Coupled CH₃ and CD₃ tops in 2,2-dichloropropane

In 2,2-dichloropropane (SMILES CC(C)(Cl)Cl), top 1 is a CH₃ on C and top 2 a CD₃ on C. Let φᵢ be top i's angle from the potential's minimum, right-handed about the bond that points out to it. With pᵢ = −i∂/∂φᵢ, yᵢ = 1 − cos 3φᵢ and sᵢ = sin 3φᵢ, the model on the torus is, in cm⁻¹,

H = 5.29p₁² + 2.69p₂² − 0.05p₁p₂ + 875y₁ + 875y₂ + 100y₁y₂ − 107s₁s₂.

The potential was fitted to MP2/def2-TZVP energies of relaxed structures (rms error 20 cm⁻¹), and the kinetic terms come from the moments of inertia; the rounded numbers define H. Each pᵢ is conserved modulo 3. Let E(σ₁,σ₂) be the lowest level with pᵢ ≡ σᵢ, and bound E(0,0), E(1,0), E(0,1), E(1,1) and E(1,−1) well enough to order them. All claims are about this model, not about experiment.

Bounds, including derived ones and the separated tops' levels, are rounded outwards (lower ones down, upper ones up), unless marked ≈. The percentage comes from the printed numbers.

First separate the tops, using −0.05p₁p₂ ≥ −0.025(p₁² + p₂²), 100y₁y₂ ≥ 0 and −107s₁s₂ ≥ −53.5(s₁² + s₂²). Then H ≥ h₁ + h₂, with h₁ = 5.265p₁² + 875y₁ − 53.5s₁² and h₂ = 2.665p₂² + 875y₂ − 53.5s₂². Plane waves with a bounded tail give their two lowest levels from below: h₁ has 133.023 and 394.967 for σ = 0, and 133.023 and 394.967 for σ = ±1; h₂ has 95.045 and 283.158 for σ = 0, and 95.045 and 283.158 for σ = ±1. The sum of the two tops' lowest levels bounds a sector's lowest level. The smaller sum with one top excited, β, bounds its next level.

In every sector the separable bound is 228.068, and β = 416.181.

Against the upper bound E(0,0) ≤ 242.818418 found below, this is 14.8 too low (6.1% of E(0,0), in 400 ms), whereas the product state closest to the last Ritz vector below gives E(0,0) ≤ 243.15, 0.33 higher. Switching on one coupling at a time (uncertified), −0.05p₁p₂ moves the level by −0.0013 and leaves a slack of 0.79; 100y₁y₂ moves the level by 0.48 and leaves a slack of 0.48; −107s₁s₂ moves the level by −0.38 and leaves a slack of 13.

In waves with pᵢ = σᵢ + 3kᵢ, the diagonal is the kinetic energy plus 1850, and the elements for a step in (p₁, p₂) are −487.5 for ±(3, 0), −487.5 for ±(0, 3), 51.75 for ±(3, 3) and −1.75 for ±(3, −3). Keep |kᵢ| ≤ M. The Ritz vector's mean and variance, evaluated exactly, go into Temple's inequality with β. In the table it first beats the separable bound at M = 4, where it is 244.65 − 2139.5/(416.181 − 244.65) ≈ 232.2 for E(0,0). Differences between sectors are taken before the levels' bounds are rounded.

M | E(0,0) | E(1,0) − E(0,0) | E(0,1) − E(0,0) | E(1,1) − E(1,−1) | time
1 | no bound | no bound | no bound | no bound | 8 ms
2 | [−187, 314] | [−520, 503] | [−511, 503] | [−536, 536] | 20 ms
3 | [179, 257] | [−80, 78] | [−79, 78] | [−84, 84] | 40 ms
4 | [232, 245] | [−14, 13] | [−14, 13] | [−15, 15] | 60 ms
5 | [241.5, 243.0] | [−1.6, 1.5] | [−1.8, 1.6] | [−1.9, 1.9] | 90 ms
6 | [242.70, 242.84] | [−0.13, 0.13] | [−0.16, 0.13] | [−0.17, 0.17] | 100 ms
7 | [242.8122, 242.8190] | [−0.007, 0.007] | [−0.010, 0.008] | [−0.011, 0.011] | 200 ms
8 | [242.81817, 242.81844] | [−0.00027, 0.00026] | [−0.00043, 0.00028] | [−0.00044, 0.00044] | 200 ms
9 | [242.818410, 242.818418] | [−8×10⁻⁶, 8×10⁻⁶] | [−1.3×10⁻⁵, 0.8×10⁻⁵] | [−1.4×10⁻⁵, 1.4×10⁻⁵] | 300 ms
10 | [242.818416, 242.818418] | [−0.5×10⁻⁷, 2.4×10⁻⁷] | [−2.8×10⁻⁷, 1.5×10⁻⁷] | [−2.9×10⁻⁷, 2.9×10⁻⁷] | 400 ms
11 | [242.818417, 242.818418] | [8.89×10⁻⁸, 9.31×10⁻⁸] | [−4.5×10⁻⁹, 2.2×10⁻⁹] | [−4.6×10⁻⁹, 4.6×10⁻⁹] | 500 ms
12 | [242.818417, 242.818418] | [9.0977×10⁻⁸, 9.1022×10⁻⁸] | [−4.9×10⁻¹¹, 2.8×10⁻¹¹] | [−6×10⁻¹¹, 6×10⁻¹¹] | 600 ms
13 | [242.818417, 242.818418] | [9.0999×10⁻⁸, 9.1000×10⁻⁸] | [3.80×10⁻¹², 4.48×10⁻¹²] | [−4.9×10⁻¹³, 4.9×10⁻¹³] | 900 ms

The sign of E(1,0) − E(0,0) is fixed at M = 11, the sign of E(0,1) − E(0,0) is fixed at M = 13 and the sign of E(1,1) − E(1,−1) stays open. The splitting E(1,0) − E(0,0) is 2.7280 to 2.7282 kHz. For independent tops the splittings would add; here the mean of E(1,±1) departs from that by an amount in [−7×10⁻¹³, 7×10⁻¹³].

Gaps and ratios use the printed bounds unless stated. Intermediate decimals and uncertified values are each rounded from full precision. The conclusions use the row M = 13.